Zero-point energy of ²³Na¹²⁰Sn from local energies

The ⁴Σ⁻ state of ²³Na¹²⁰Sn, not rotating and with electron spin ignored, is modelled in cm⁻¹ on the whole line by

H = −0.7558 d²/dx² + V, V = 11710y² + 1400y⁴, y = 1 − e⁻ˣ < 1.

Here x = 0.93(r − 2.908) for a bond length r in Å, and the reduced mass 19.291 u gives the kinetic coefficient K = 0.7558. V was fitted to CCSD(T)/def2-TZVPP energies from 2.58 to 3.50 Å (rms error 0.9 cm⁻¹ about its unrounded minimum) and made to keep a single well outside that range; the rounded numbers define H.

Enclose the lowest eigenvalue E₀, and test the spectroscopic formulas for ²³Na¹²⁰Sn against it. All claims are about this model, not about experiment.

Bounds, including any figure marked "at least", are rounded outwards (lower ones down, upper ones up). Slacks and percentages come from the printed numbers.

Expanding, V = 11710(x² − x³ + 0.7029x⁴ + …). Perturbation theory then gives levels Y₀₀ + ωₑ(v + ½) − ωₑxₑ(v + ½)², with ωₑ = 2√(0.7558·11710) = 188.153320, ωₑxₑ = 0.620259 and Dunham's constant Y₀₀ = 0.033885.

A Morse curve D(y − η)² has levels (2v + 1)√(KD)(1 − η) − K(v + ½)². With D = 11720 and η = 0, V minus that curve is about −10y² + 1400y⁴, which is at least −0.018 (lowest at y = −0.060). So

E₀ ≥ √(0.7558·11720) − 0.7558/4 − 0.018 ≥ 93.909.

For A = d/dx + W(y), H = K A†A + U with U = V − KW² + K(1 − y)dW/dy, so E₀ ≥ min U. A linear W repeats the Morse comparison. A term wy² in W keeps U bounded below for |w| < √(1400/0.7558) = 43.0. Take

W = −0.5 + 124.53y,
U ≈ 93.9308 − 10.74y² + 1400y⁴.

U has minima 93.9102 at y = −0.062 and 93.9102 at y = 0.062, so E₀ ≥ 93.910. That is no real gain over the Morse bound. It is still 0.045 under the best upper bound below, 93.9551852. In an uncertified grid solution the discarded K⟨A†A⟩ accounts for 6.2×10⁻⁵ cm⁻¹, and the rest is the mean of U above the bound.

From above, take φ = exp(−124.2x − 124.7e⁻ˣ). Integrating by parts, 249.4⟨yⁿ⁺¹⟩ = (1 − n)⟨yⁿ⟩ + n⟨yⁿ⁻¹⟩, so ⟨y⟩ = 0.004010, ⟨y²⟩ = 0.00400962310, ⟨y³⟩ = 1.608×10⁻⁵ and ⟨y⁴⟩ = 4.81023×10⁻⁵. The kinetic energy is 0.7558·124.2/2, and

E₀ ≤ ⟨H⟩ ≈ 46.9351800 + 46.9526864 + 0.0673432, at most 93.955210.

The local energy Hφ/φ ≈ 94.059 − 42.76y² + 1400y⁴ has variance σ² = 0.015649. Also V ≥ 11740y² − 0.2, which puts E₁ above 280.6. Temple's inequality, E₀ ≥ ⟨H⟩ − σ²/(E₁ − ⟨H⟩), then lowers ⟨H⟩ by 0.015649/(280.6 − 93.955210) ≈ 0.0000838, to E₀ ≥ 93.955125.

Now multiply φ by a polynomial F(y). Any positive ψ gives Barta's bound E₀ ≥ min Hψ/ψ, which is the factorization with W = −ψ′/ψ; a linear program chooses F for it. Temple's bound uses the F of lowest energy (Ritz's). Each slack is the distance below 93.9551852, relative to the anharmonic shift |E₀ − ωₑ/2| = 0.121.

degree ≤ | Barta | slack | Temple | slack | Ritz (upper) | time
0 | 93.73 | 186% | 93.955125 | 0.050% | 93.955210 | 200 ms
2 | 93.909 | 38% | 93.955130 | 0.046% | 93.955203 | 400 ms
4 | 93.911 | 37% | 93.9551841 | 0.00091% | 93.9551854 | 1.1 s
6 | 93.9537 | 1.2% | 93.9551851 | 8.3×10⁻⁵% | 93.9551852 | 800 ms
8 | 93.955144 | 0.034% | 93.9551851 | 8.3×10⁻⁵% | 93.9551852 | 2.4 s

Barta's certificate for degree ≤ 4 is F = 1 + 0.00035y + 0.084y² + 0.084y³ + 0.02y⁴. Its local energy dips to 93.9112 at y = −0.066 and 93.9113 at y = 0.060, while φ has an rms width of 0.063 in y. Sturm's theorem shows that neither F nor (H − 93.911)(Fφ)/φ has a root with y ≤ 1.

Barta's bound passes Temple's for φ alone at degree 8. For ²³Na¹²⁰Sn the best enclosure is 93.9551851 ≤ E₀ ≤ 93.9551852 cm⁻¹. Hence ωₑ/2 = 94.077 is too high by at least 0.12, ωₑ/2 − ωₑxₑ/4 = 93.9216 is too low by at least 0.033 and ωₑ/2 − ωₑxₑ/4 + Y₀₀ = 93.955480 is too high by at least 0.00029.

Gaps and ratios use the printed bounds unless stated. Intermediate decimals and uncertified values are each rounded from full precision, but the tested formulas use the printed constants. The final lower bound is the table's at degree 6, and the worked certificates are lower rungs.